Two-electron density-matrix bounds for triplet ethylenedione (OCCO), (8e, 8o)

The model geometry, chosen for the triplet, is linear, with these bond lengths in Å: C1–O1, C2–O2 1.19; C1–C2 1.29. H is the Coulomb Hamiltonian of 8 electrons in the 8 natural orbitals of a ³B₁g CASSCF/cc-pVDZ solution, with 10 inner orbitals (4 ag, 4 b₁u, 1 b₂u, 1 b₃u) kept full. This finite model is defined by its integrals in double precision, and its lower bounds say nothing about the continuum.

Orbitals (D2h labels; main atomic weights):
1 (ag): σ(C1–C2); C 2p 60%, C 2s 37%
2 (b₂g), 3 (b₃g): π(C–O); O 2p 80%, C 2p 20%
4 (b₂u), 5 (b₃u): π*(C–O); O 2p 51%, C 2p 47%
6 (b₂g), 7 (b₃g): π*(C–O, C–C); C 2p 74%, O 2p 18%
8 (b₁u): σ*(C1–C2); C 2s 77%, C 2p 19%

The determinant Φ with occupations |22211000⟩ and unpaired spins up lies at −225.3659 hartree. E is H's lowest triplet eigenvalue, in millihartree (mEh) from there, and −E will be called the correlation energy. How closely does each positivity condition bound E, and what does it forbid?

Energy bounds are rounded outwards (lower ones down, upper ones up). The gaps and percentages that follow come from the printed numbers, and are rounded down where marked ≥.

⟨H⟩ is linear in the one- and two-electron density matrices (the moments), so its minimum under conditions that every state obeys is a lower bound, here certified in interval arithmetic. The minimizing moments are called the optimum. With annihilators a, occupations n = a†a and their total N, ⟨B†B⟩ ≥ 0 for any linear combination B of monomials aa (D), a†a† (Q) or a†a (G). For aaa (T1) or a†aa (T2), the three-electron terms cancel in ⟨B†B + BB†⟩ ≥ 0. With S_z = S = 1, the sum rules are ⟨X(N↑ − 5)⟩ = ⟨X(N↓ − 3)⟩ = ⟨XS₊⟩ = 0 for X = 1 or a†a. They fix 10 ↑↑, 15 ↑↓ and 3 ↓↓ electron pairs, and 3, 15 and 10 hole pairs. The 462 distinct moments fill blocks of these sizes.
operators | Ag | B₁g | B₂g | B₃g | Au | B₁u | B₂u | B₃u
D, Q, ΔS_z = 0 | 12 | 10 | 6 | 6 | 8 | 10 | 6 | 6
D, Q, ΔS_z = ±1 | 2 | 5 | 3 | 3 | 4 | 5 | 3 | 3
G, ΔS_z = 0 | 24 | 20 | 12 | 12 | 16 | 20 | 12 | 12
G, ΔS_z = ±1 | 12 | 10 | 6 | 6 | 8 | 10 | 6 | 6
T1, ΔS_z = ±1/2 | 25 | 27 | 29 | 29 | 27 | 25 | 31 | 31
T1, ΔS_z = ±3/2 | 6 | 9 | 5 | 5 | 9 | 6 | 8 | 8
T2, ΔS_z = ±1/2 | 83 | 81 | 103 | 103 | 81 | 83 | 101 | 101
T2, ΔS_z = ±3/2 | 25 | 27 | 29 | 29 | 27 | 25 | 31 | 31

H couples Φ by V = 93 mEh to a function with occupations |21122000⟩ that lies Δ = 614 above it, so those two alone reach about Δ/2 − √(V² + Δ²/4) = −14. Full CI (298 ³B₁g functions) gives a state Ψ with the leading weights |22211000⟩ 0.938, |21122000⟩ 0.010, |21211100⟩ 0.0095, |22111010⟩ 0.0095, |21111110⟩ 0.0054, |22200110⟩ 0.0043 and occupations 1.988, 1.963, 1.963, 1.004, 1.004, 0.033, 0.033, 0.012. Ψ proves E ≤ −84.168 and is numerically exact, so a lower bound's gap to that is its own slack. Among cheaper upper bounds, CISD (43 functions) gives −80.4, CISDT (147 functions) gives −83.28 and CISDTQ (253 functions) gives −84.141, with excitations counted by orbital occupations.

In the ladder, Pauli caps each spin orbital at one electron. An eigenvalue is the least value of a condition's mean square over B with coefficients of norm 1, and the last column has those below −10⁻⁵ of the next two conditions, at each optimum.
conditions | E ≥ | gap | gap over −E | seconds | eigenvalues
D | −3989 | 3904.832 | 4639% | 0.3 | Q −2.9, G −8.7
D+Pauli | −2782 | 2697.832 | 3205% | 0.5 | Q −0.99, G −4.1
DQ | −385 | 300.832 | 357% | 0.5 | G −0.90, T1 −0.31
DG | −94.72 | 10.552 | 13% | 0.7 | Q −0.011, T1 −0.011
DQG | −91.99 | 7.822 | 9.3% | 0.7 | T1 −0.0061, T2 −0.0076
DQG+T1 | −87.84 | 3.672 | 4.4% | 1.5 | T2 −0.0030
DQG+T2 | −84.497 | 0.329 | 0.39% | 7.3 | –
DQG+T1+T2 | −84.497 | 0.329 | 0.39% | 6.9 | –

D alone lets orbital 1 [σ(C1–C2)] hold 3.93 electrons, and Pauli closes 31% of the D gap.

The D+Pauli optimum violates Q, for example on orbital 1 [σ(C1–C2)]. For B = a†₁↑a†₁↓, B†B = (1−n₁↑)(1−n₁↓) = 1 − n₁↑ − n₁↓ + n₁↑n₁↓ has the mean 0.003 in Ψ, but −0.986 in that optimum. In all, Q closes 89% of the D+Pauli gap. Imposing this inequality alone gives E ≥ −2569, or 8.9% of the gain from Q.

The DQ optimum violates G, for example on orbitals 2, 3 [π(C–O)] and 4, 5 [π*(C–O)]. Take B₁ = a†₃↓a₂↓ and B₂ = a†₄↑a₅↑.
rounded mean of | Ψ | DQ
B₁†B₁ = n₂↓(1−n₃↓) = n₂↓ − n₂↓n₃↓ | 0.017 | 0.022
B₂†B₂ = (1−n₄↑)n₅↑ = n₅↑ − n₄↑n₅↑ | 0.013 | −0.045
B₁†B₂ = a†₂↓a₃↓a†₄↑a₅↑ = a†₂↓a†₄↑a₅↑a₃↓ | 0.001 | −0.195
The last column's −0.045 for B₂ is already impossible, and the cross term makes it worse. For B = B₁ + B₂, ⟨B†B⟩ = 0.022 − 0.045 − 2×0.195 = −0.413, against 0.032 in Ψ. In all, G closes 97% of the DQ gap. Imposing this 2×2 block alone gives E ≥ −373, or 4.1% of the gain from G. All of G on these 4 orbitals gives E ≥ −353, or 11% of that gain.

The DG optimum violates Q, for example on orbitals 4, 5 [π*(C–O)] and 6, 7 [π*(C–O, C–C)]. Take B₁ = a†₆↑a†₇↑ and B₂ = a†₄↑a†₅↑.
rounded mean of | Ψ | DG
B₁†B₁ = (1−n₆↑)(1−n₇↑) = 1 − n₆↑ − n₇↑ + n₆↑n₇↑ | 0.9565 | 0.9555
B₂†B₂ = (1−n₄↑)(1−n₅↑) = 1 − n₄↑ − n₅↑ + n₄↑n₅↑ | 0.0049 | 0.0042
B₁†B₂ = a₇↑a₆↑a†₄↑a†₅↑ = a†₄↑a†₅↑a₇↑a₆↑ | 0.0661 | 0.0815
In the last column the cross term's size exceeds the Cauchy–Schwarz limit √(0.9555×0.0042) = 0.0633. For B = B₁ − 9B₂, ⟨B†B⟩ = 0.9555 + 81×0.0042 − 18×0.0815 = −0.1713, against 0.1636 in Ψ. In all, Q closes 26% of the DG gap. Imposing this 2×2 block alone gives E ≥ −94.55, or 6.2% of the gain from Q. All of Q on these 4 orbitals gives E ≥ −94.50, or 8.1% of that gain.

The DQG optimum violates T1, for example on orbitals 1 [σ(C1–C2)], 4, 5 [π*(C–O)] and 6, 7 [π*(C–O, C–C)]. Take B₁ = a₅↑a₄↑a₁↓ and B₂ = a₇↑a₆↑a₁↓ (braces are anticommutators).
rounded mean of | Ψ | DQG
{B₁†, B₁} = n₁↓n₄↑n₅↑ + (1−n₁↓)(1−n₄↑)(1−n₅↑) = 1 − n₁↓ − n₄↑ − n₅↑ + n₁↓n₄↑ + n₁↓n₅↑ + n₄↑n₅↑ | 0.967 | 0.969
{B₂†, B₂} = n₁↓n₆↑n₇↑ + (1−n₁↓)(1−n₆↑)(1−n₇↑) | 0.010 | 0.002
{B₁†, B₂} = [n₁↓ + (1−n₁↓)]a†₄↑a†₅↑a₇↑a₆↑ = a†₄↑a†₅↑a₇↑a₆↑ | 0.066 | 0.077
In the last column the cross term's size exceeds the Cauchy–Schwarz limit √(0.969×0.002) = 0.044. For B = B₁ − 9B₂, ⟨B†B + BB†⟩ = 0.969 + 81×0.002 − 18×0.077 = −0.255, against 0.589 in Ψ. In all, T1 closes 53% of the DQG gap. Imposing this 2×2 block alone gives E ≥ −91.92, or 1.7% of the gain from T1. All of T1 on these 5 orbitals gives E ≥ −91.90, or 2.2% of that gain.

The DQG optimum violates T2, for example on orbitals 4, 5 [π*(C–O)], 6, 7 [π*(C–O, C–C)] and 8 [σ*(C1–C2)]. Take B₁ = a†₈↑a₅↑a₄↑ and B₂ = a†₈↑a₇↑a₆↑.
rounded mean of | Ψ | DQG
{B₁†, B₁} = n₄↑n₅↑(1−n₈↑) + (1−n₄↑)(1−n₅↑)n₈↑ = n₈↑ + n₄↑n₅↑ − n₄↑n₈↑ − n₅↑n₈↑ | 0.9668 | 0.9677
{B₂†, B₂} = n₆↑n₇↑(1−n₈↑) + (1−n₆↑)(1−n₇↑)n₈↑ | 0.0096 | 0.0031
{B₁†, B₂} = [(1−n₈↑) + n₈↑]a†₄↑a†₅↑a₇↑a₆↑ = a†₄↑a†₅↑a₇↑a₆↑ | 0.0661 | 0.0774
In the last column the cross term's size exceeds the Cauchy–Schwarz limit √(0.9677×0.0031) = 0.0548. For B = B₁ − 9B₂, ⟨B†B + BB†⟩ = 0.9677 + 81×0.0031 − 18×0.0774 = −0.1744, against 0.5546 in Ψ. In all, T2 closes 96% of the DQG gap. Imposing this 2×2 block alone gives E ≥ −91.94, or 0.7% of the gain from T2. All of T2 on these 5 orbitals gives E ≥ −91.79, or 2.7% of that gain.

The DQG+T1 optimum violates T2, for example on orbitals 2, 3 [π(C–O)] and 6, 7 [π*(C–O, C–C)]. Take B₁ = a†₆↑a₃↓a₃↑, B₂ = a†₂↑a₃↓a₃↑ and B₃ = a†₆↑a₇↓a₃↑.
rounded mean of | Ψ | DQG+T1
{B₁†, B₁} = n₃↑n₃↓(1−n₆↑) + (1−n₃↑)(1−n₃↓)n₆↑ = n₆↑ + n₃↑n₃↓ − n₃↑n₆↑ − n₃↓n₆↑ | 0.94992 | 0.94531
{B₂†, B₂} = (1−n₂↑)n₃↑n₃↓ + n₂↑(1−n₃↑)(1−n₃↓) | 0.00805 | 0.00848
{B₃†, B₃} = n₃↑(1−n₆↑)n₇↓ + (1−n₃↑)n₆↑(1−n₇↓) | 0.00385 | 0.00225
{B₁†, B₂} = −[n₃↑n₃↓ − (1−n₃↑)(1−n₃↓)]a†₂↑a₆↑ = (1 − n₃↑ − n₃↓)a†₂↑a₆↑ | 0.04254 | 0.04133
{B₁†, B₃} = [n₃↑(1−n₆↑) − (1−n₃↑)n₆↑]a†₃↓a₇↓ = (n₃↑ − n₆↑)a†₃↓a₇↓ | 0.04201 | 0.04191
{B₂†, B₃} = [n₃↑ + (1−n₃↑)]a†₃↓a†₆↑a₇↓a₂↑ = a†₃↓a†₆↑a₇↓a₂↑ | −0.00075 | −0.00064
For B = B₁ − 5B₂ − 14B₃, the last column gives ⟨B†B + BB†⟩ = 0.94531 + 25×0.00848 + 196×0.00225 − 10×0.04133 − 28×0.04191 − 140×0.00064 = −0.07807, against 0.19909 in Ψ. In all, T2 closes 91% of the DQG+T1 gap. Imposing this 3×3 block alone gives E ≥ −87.82, or 0.6% of the gain from T2. All of T2 on these 4 orbitals gives E ≥ −87.59, or 7.5% of that gain.

The optima's moments, here and above, are uncertified. In this selection, n with no arrow counts both spins, and S is an orbital's spin.
rounded mean of | Ψ | DQG+T1+T2 | DQG+T1 | DQG | DQ
n₁ | 1.988 | 1.988 | 1.987 | 1.983 | 1.872
n₂, n₃ | 1.963 | 1.963 | 1.959 | 1.957 | 1.689
n₄, n₅ | 1.004 | 1.004 | 1.006 | 1.007 | 1.030
n₆, n₇ | 0.033 | 0.033 | 0.036 | 0.036 | 0.281
n₈ | 0.012 | 0.012 | 0.013 | 0.017 | 0.128
a†₈↑a†₈↓a₁↓a₁↑ | −0.056 | −0.056 | −0.057 | −0.060 | −0.202
a†₆↑a†₆↓a₂↓a₂↑ | −0.053 | −0.053 | −0.056 | −0.064 | −0.148
a†₆↑a†₆↓a₁↓a₁↑ | −0.006 | −0.006 | −0.010 | −0.023 | −0.006
S₄·S₅ | 0.238 | 0.238 | 0.236 | 0.236 | 0.212
S₄·S₇ | −0.005 | −0.005 | −0.005 | −0.006 | −0.001

So −84.497 ≤ E ≤ −84.168. CISD provably holds at least 80.4/91.99 ≥ 87.4% of the correlation energy by DQG, and 80.4/84.497 ≥ 95.1% by DQG+T1+T2.